3-state Potts model on the A15 lattice, with J₁, J₂, J₃ and J₄

The infinite A15 lattice has sites (0,0,0), (2,2,2) of type A and (0,2,−1), (2,−1,0), (2,1,0), (0,2,1), (−1,0,2), (1,0,2) of type B, repeated with periods (4,0,0), (0,4,0) and (0,0,4), with metric R² = x² + y² + z². Each site has one of 3 colours s, and H = Σ J δ(sᵢ, sⱼ), counting each pair once, with couplings labelled by symmetry class.

class | R² | example | pairs per site
1 | 4 | (2,−1,0) to (2,1,0), B–B | 3/4
2 | 5 | (0,0,0) to (2,1,0), A–B | 3
3 | 6 | (2,1,0) to (0,2,1), B–B | 3
4 | 12 | (0,0,0) to (2,2,2), A–A | 1

Bound the ground-state energy per site, E₀, for (J₁, J₂, J₃, J₄) = (10, −7, 6, −2), (10, 4, 7, −2) and (12, −4, 7, 3).

With spatial averages P = ⟨δ(sᵢ, sⱼ)⟩, the energy per site is E = (3/4)J₁P₁ + 3J₂P₂ + 3J₃P₃ + J₄P₄. An inequality that holds in every state of a small cluster can be averaged over all the cluster's symmetry images. That makes it a linear constraint on these moments in any configuration, periodic or not. Below, a, b, c, … are the values on a cluster's sites, in order, and brackets give the classes of their pairs. Each step adds a constraint that the last optimum violates, and minimizes E again. The steps were picked from a wider search, with the final certificate known.

For (10, −7, 6, −2), E = (15/2)P₁ − 21P₂ + 18P₃ − 2P₄. Term by term, E ≥ −23 at the moments (P₁, P₂, P₃, P₄) = (0, 1, 0, 1).
On the triangle a (0,0,0), b (2,1,0), c (0,2,1) [ab, ac in class 2; bc in 3], weights −1, 1, 1 give ⟨Σ N²⟩ = 3 − 4P₂ + 2P₃ ≥ 1, or L₁ = 1 − 2P₂ + P₃ ≥ 0. Here N is the total weight of the sites of one colour, and 3 integers with a given sum have the least Σ N² when as equal as possible. It was −1 at the last optimum; now linear programming gives E ≥ −25/2 at (0, 1/2, 0, 1).
On the tetrahedron a (2,−1,0), b (0,0,0), c (2,1,0), d (1,0,2) [ac in 1; ab, bc, bd in 2; ad, cd in 3], weights 1, −1, 1, 1 give ⟨Σ N²⟩ = 4 + 2P₁ − 6P₂ + 4P₃ ≥ 1+1, or L₂ = 1 + P₁ − 3P₂ + 2P₃ ≥ 0. It was −1/2; now E ≥ −9 at (0, 1/3, 0, 1).
On the tetrahedron a (2,−1,0), b (2,1,0), c (1,0,2), d (3,0,2) [ab, cd in 1; ac, ad, bc, bd in 3], unit weights give ⟨Σ N²⟩ = 4 + 4P₁ + 8P₃ ≥ 4+1+1, or L₃ = −1 + 2P₁ + 4P₃ ≥ 0. It was −1; now E ≥ −35/4 at (1/2, 1/2, 0, 1).
On the tetrahedron a (0,0,0), b (2,1,0), c (0,2,1), d (1,0,2) [ab, ac, ad in 2; bc, bd, cd in 3], weights −1, 1, 1, 1 give ⟨Σ N²⟩ = 4 − 6P₂ + 6P₃ ≥ 1+1, or L₄ = 1 − 3P₂ + 3P₃ ≥ 0. It was −1/2; now E ≥ −33/4 at (1/6, 1/2, 1/6, 1).
The certificate is E + 33/4 = 6L₂ + (3/4)L₃ + L₄ + 2(1 − P₄), in which no term is negative. From above, a search of periodic cells suggests colour 1 at (−1,0,−2), (2,−1,0), (0,2,1), (5,0,2), (0,−2,3), (2,1,4); colour 2 at (1,0,−2), (−2,1,0), (2,3,0), (0,−2,1), (3,0,2), (0,2,3); otherwise colour 3, with periods (4,4,4), (4,−4,4), (−4,4,4) (32-site cell). Per cell 4 of 24, 48 of 96, 16 of 96 and 32 of 32 pairs are alike, which matches the optimum, so E₀ = −33/4.
Relative to the ordering energy (a uniformly random configuration’s energy minus this one’s), 5/6 + 33/4 = 109/12, the gap went 162%, 47%, 8.3%, 5.5%, 0, and dropping one constraint reopens it to 19% (L₂), 8.3% (L₃) or 5.5% (L₄). For general couplings the multipliers are (J₁ − 2J₂ − 2J₃)/2 on L₂, (J₁ + 4J₂ + 4J₃)/8 on L₃, (2J₃ − J₁)/2 on L₄ and −J₄ on (1 − P₄). Varying J₂ alone, the proof holds for −17/2 ≤ J₂ ≤ −1.

For (10, 4, 7, −2), E = (15/2)P₁ + 12P₂ + 21P₃ − 2P₄. With L₁ to L₄, E ≥ 7/4 at (1/2, 0, 0, 1).
On the sites of L₄, unit weights give ⟨Σ N²⟩ = 4 + 6P₂ + 6P₃ ≥ 4+1+1, or L₅ = −1 + 3P₂ + 3P₃ ≥ 0. It was −1; now E ≥ 17/4 at (0, 1/12, 1/4, 1).
On the sites of L₂, unit weights give ⟨Σ N²⟩ = 4 + 2P₁ + 6P₂ + 4P₃ ≥ 4+1+1, or L₆ = −1 + P₁ + 3P₂ + 2P₃ ≥ 0. It was −1/4; now E ≥ 19/4 at (1/6, 1/6, 1/6, 1).
On (0,0,0), (2,1,0), (2,−2,2) [ab in 2; ac in 4; bc in a further class 5, with R² = 13], weights 1, 1, −1 give ⟨Σ N²⟩ = 3 + 2P₂ − 2P₄ − 2P₅ ≥ 1, or 1 + P₂ − P₄ − P₅ ≥ 0. On a (2,−1,0), b (0,0,0), c (2,1,0), d (1,0,2), e (3,0,2) [ac, de in 1; ab, bc, bd in 2; ad, ae, cd, ce in 3; be in 5], unit weights give ⟨Σ N²⟩ = 5 + 4P₁ + 6P₂ + 8P₃ + 2P₅ ≥ 4+4+1, or −2 + 2P₁ + 3P₂ + 4P₃ + P₅ ≥ 0. Adding these two cancels P₅ and leaves L₇ = −1 + 2P₁ + 4P₂ + 4P₃ − P₄ ≥ 0. It was −1/3; now E ≥ 21/4 at (1/3, 1/4, 1/12, 1).
The certificate is E − 21/4 = (9/4)L₃ + 2L₅ + (3/2)L₇ + (1/2)(1 − P₄). Take colour 1 at (1,0,−2), (3,0,−2), (−2,−1,0), (−2,1,0), (2,3,0), (2,5,0), (1,0,2), (3,0,2); colour 2 at (−1,0,−2), (0,−2,−1), (2,1,0), (−2,3,0), (0,−2,1), (0,2,1), (5,0,2), (0,−2,3), (0,2,3), (0,2,5); otherwise colour 3, with periods (4,4,4), (4,−4,4), (−4,4,4) (32-site cell). Per cell 8 of 24, 24 of 96, 8 of 96 and 32 of 32 pairs are alike, which matches the optimum, so E₀ = 21/4.
Relative to the ordering energy, 77/6 − 21/4 = 91/12, the gap went 46%, 13%, 6.6%, 0, and dropping one constraint reopens it to 25% (L₃), 11% (L₅) or 6.6% (L₇). As P₃ = 1/12 + (1/4)L₃ + (1/3)L₅ − (1/4)L₇ + (1/4)(1 − P₄), any configuration within ε of E₀ has 1/12 − (1/6)ε ≤ P₃ ≤ 1/12 + (1/2)ε.

For (12, −4, 7, 3), E = 9P₁ − 12P₂ + 21P₃ + 3P₄. With L₁ to L₇, E ≥ −1 at (1/6, 1/2, 1/6, 0).
On a (0,0,0), b (2,1,0), c (0,2,1), d (1,0,2), e (2,2,2) [ab, ac, ad, be, ce, de in 2; bc, bd, cd in 3; ae in 4], weights −1, 1, 1, 1, −1 give ⟨Σ N²⟩ = 5 − 12P₂ + 6P₃ + 2P₄ ≥ 1, or L₈ = 2 − 6P₂ + 3P₃ + P₄ ≥ 0. It was −1/2; now E ≥ −1/4 at (0, 11/24, 1/4, 0).
On a (2,−1,0), b (0,0,0), c (4,0,0), d (2,1,0), e (2,−2,2), f (1,0,2), g (3,0,2), k (2,2,2), with [ab] for δ(a, b), add these lines, whose means follow the arrows:
  2([ad] + [fg]) → 4P₁
  −([ab] + [ac] + [ae] + [bd] + [bf] + [cd] + [cg] + [dk] + [ef] + [eg] + [fk] + [gk]) → −12P₂
  [af] + [ag] + [df] + [dg] → 4P₃
  [be] + [bk] + [ce] + [ck] → 4P₄
Over 3⁸ states the least sum is −4, so L₉ = 1 + P₁ − 3P₂ + P₃ + P₄ ≥ 0. It was −1/8; now E ≥ −1/10 at (1/10, 13/30, 1/5, 0).
On a cluster of 12 sites, optimized weights (not listed), checked on all 3¹² states, give L₁₀ = 10 + 9P₁ − 33P₂ + 15P₃ + 23P₄ ≥ 0. It was −2/5; now E ≥ −3/34 at (3/34, 15/34, 7/34, 1/34).
The certificate is E + 3/34 = (66/17)L₃ + (23/17)L₈ + (33/34)L₉ + (1/34)L₁₀. Take colour 1 where x + y − z ≡ 0 mod 3; colour 2 for 2; otherwise colour 3 (24-site cell). Per cell 0 of 18, 36 of 72, 18 of 72 and 6 of 24 pairs are alike, and the moments are (0, 1/2, 1/4, 1/4), so −3/34 ≤ E₀ ≤ 0. The gap, (1/34)·3 = 3/34, comes from L₁₀ = 3. The search did not close it.
Relative to the ordering energy, 7, the gap went 14%, 3.6%, 1.4%, 1.3%, and dropping one constraint widens it to 55% (L₃), 8.2% (L₈), 2.4% (L₉) or 1.4% (L₁₀). The simpler choice of colour 1 where x − y + z ≡ 2, 3 mod 4; otherwise colour 2 (8-site cell) has moments (0, 1/2, 1/2, 0), so the certificate's nonzero terms are L₃ = 1, L₈ = 1/2 and L₁₀ = 1, and it lies (66/17)·1 + (23/17)·(1/2) + (1/34)·1 = 78/17 above the lower bound.

The searches whose results were kept took 0.7 s.